Rydberg blockade on a 12-site patch of the maple-leaf lattice, at detuning Δ = 0

12 atoms sit on a triangular grid of spacing 1 (dots are empty):
   1   .
 .   2
   3   .
 4   5
   6   7
 8   9
  10   .
 .  11
  12   .
A radius of 1.3 blockades 17 pairs: 1–2, 2–3, 3–4, 3–5, 4–5, 4–6, 5–6, 5–7, 6–7, 6–8, 6–9, 7–9, 8–9, 8–10, 9–10, 10–11, 11–12. No such pair may be doubly excited. In units of half the Rabi frequency, H = −Σ σˣᵢ − Δk on the allowed configurations, where k counts excited atoms and Δ = 0. Bound the lowest energy E₀.

Bounds, including those on Hψ/ψ, ⟨k⟩ and the cliques' levels, are rounded outwards (lower ones down, upper ones up). Widths come from the printed bounds.

Keeping the blockade only inside the cliques {1,2}, {3,4}, {5,6,7}, {8,9,10}, {11,12} enlarges the space, which can only lower the energy. Each clique is then a superatom whose drive grows as √size, with lowest level −√3 > −1.733 and −√2 > −1.415, so E₀ ≥ −2×1.733 − 3×1.415 = −7.711.

Off-diagonal elements are ≤ 0, so E₀ ≥ min Hψ/ψ for any ψ > 0 (Barta). The N(k) configurations with k excitations leave at most F(k) atoms free to be excited. Take ψ = 0.62ᵏ. Then Hψ/ψ (last column) is lowest for an excited set that leaves the most free:
k | N | such a set | its free atoms | F | −k/0.62 − 0.62F ≥
0 | 1 | {} | {1…12} | 12 | −7.44
1 | 12 | {1} | {3…12} | 10 | −7.82
2 | 49 | {1,12} | {3…10} | 8 | −8.19
3 | 83 | {1,3,12} | {6…10} | 5 | −7.94
4 | 55 | {1,3,7,8} | {11,12} | 2 | −7.7
5 | 10 | {1,3,6,10,12} | {} | 0 | −8.07
So this ψ gives E₀ ≥ −8.19. From above, ψ = 0.6ᵏ weights the rows by N×0.36ᵏ ≈ 1, 4.32, 6.35, 3.87, 0.924, 0.0605. The unrounded weights give ⟨k⟩ ≥ 1.974, so E₀ ≤ −(2/0.6)⟨k⟩ ≤ −6.58.

Now let ψ be any function of k. Barta gives E₀ ≥ −7.95 if every ratio r(k) = ψ(k+1)/ψ(k) has F(k)r(k) ≤ 7.95 − k/r(k−1). Rounding each down:
  r(0) = 7.95/12 → 0.6625
  r(1) = (7.95 − 1/0.6625)/10 → 0.644
  r(2) = (7.95 − 2/0.644)/8 → 0.6055
  r(3) = (7.95 − 3/0.6055)/5 → 0.599
  r(4) = (7.95 − 4/0.599)/2 → 0.6361
and finally 7.95 − 5/0.6361 ≈ 0.090 ≥ 0. This is a tridiagonal eigenproblem with squared off-diagonals (k+1)F(k) = 12, 20, 24, 20, 10. Rayleigh's upper bound replaces F(k) by its mean (k+1)N(k+1)/N(k), giving 12, 2²×49/12 ≈ 16.3, 3²×83/49 ≈ 15.2, 4²×55/83 ≈ 10.6, 5²×10/55 ≈ 4.55.

Or each excited atom brings its own factor:
atoms | neighbours | factor | true occupation ≈
1, 12 | 1: {2} | 0.71 | 0.33
2, 11 | 2: {1,3} | 0.71 | 0.15
3, 10 | 3: {2,4,5} | 0.64 | 0.15
4, 8 | 4: {3,5,6} | 0.64 | 0.22
7 | 7: {5,6,9} | 0.64 | 0.27
5, 9 | 5: {3,4,6,7} | 0.43 | 0.07
6 | 6: {4,5,7,8,9} | 0.64 | 0.05
Of the 210 configurations, none is worse than the first of these three:
  none excited, all free: −4×0.71 − 6×0.64 − 2×0.43 ≥ −7.540
  {1} excited, {3…12} free: −1/0.71 − 6×0.64 − 2×0.43 − 2×0.71 ≥ −7.529
  {4,7,8} excited, {1,2,11,12} free: −3/0.64 − 4×0.71 ≥ −7.528
So E₀ ≥ −7.540, against −8.19 with one factor.

Barta's and Rayleigh's bounds, each optimized separately, with parameters counted after symmetry and widths relative to the 6.7512 that driving provably gains:
  ψ(k), from the two tridiagonal eigenvalues (5 parameters): [−7.9476, −6.5955], 20%
  a factor per excited atom (7 parameters): [−7.5189, −6.7302], 12%
  × a function of k (11 parameters): [−7.2839, −6.7342], 8.1%
  × a factor per free atom (17 parameters): [−6.8343, −6.7502], 1.2%
  × pair factors at distance 2 in the blockade graph (21 parameters): [−6.7973, −6.7506], 0.69%
  eigenvector (all 210 configurations): [−6.7513, −6.7512]

Eigenvectors also give E₀ ≥ −6.2402 at Δ = −0.25 and −7.3201 at 0.25. By concavity in Δ, the ground state's ⟨k⟩ lies between 4(6.7512 − 6.2402) = 2.044 and 4(7.3201 − 6.7512) = 2.2756.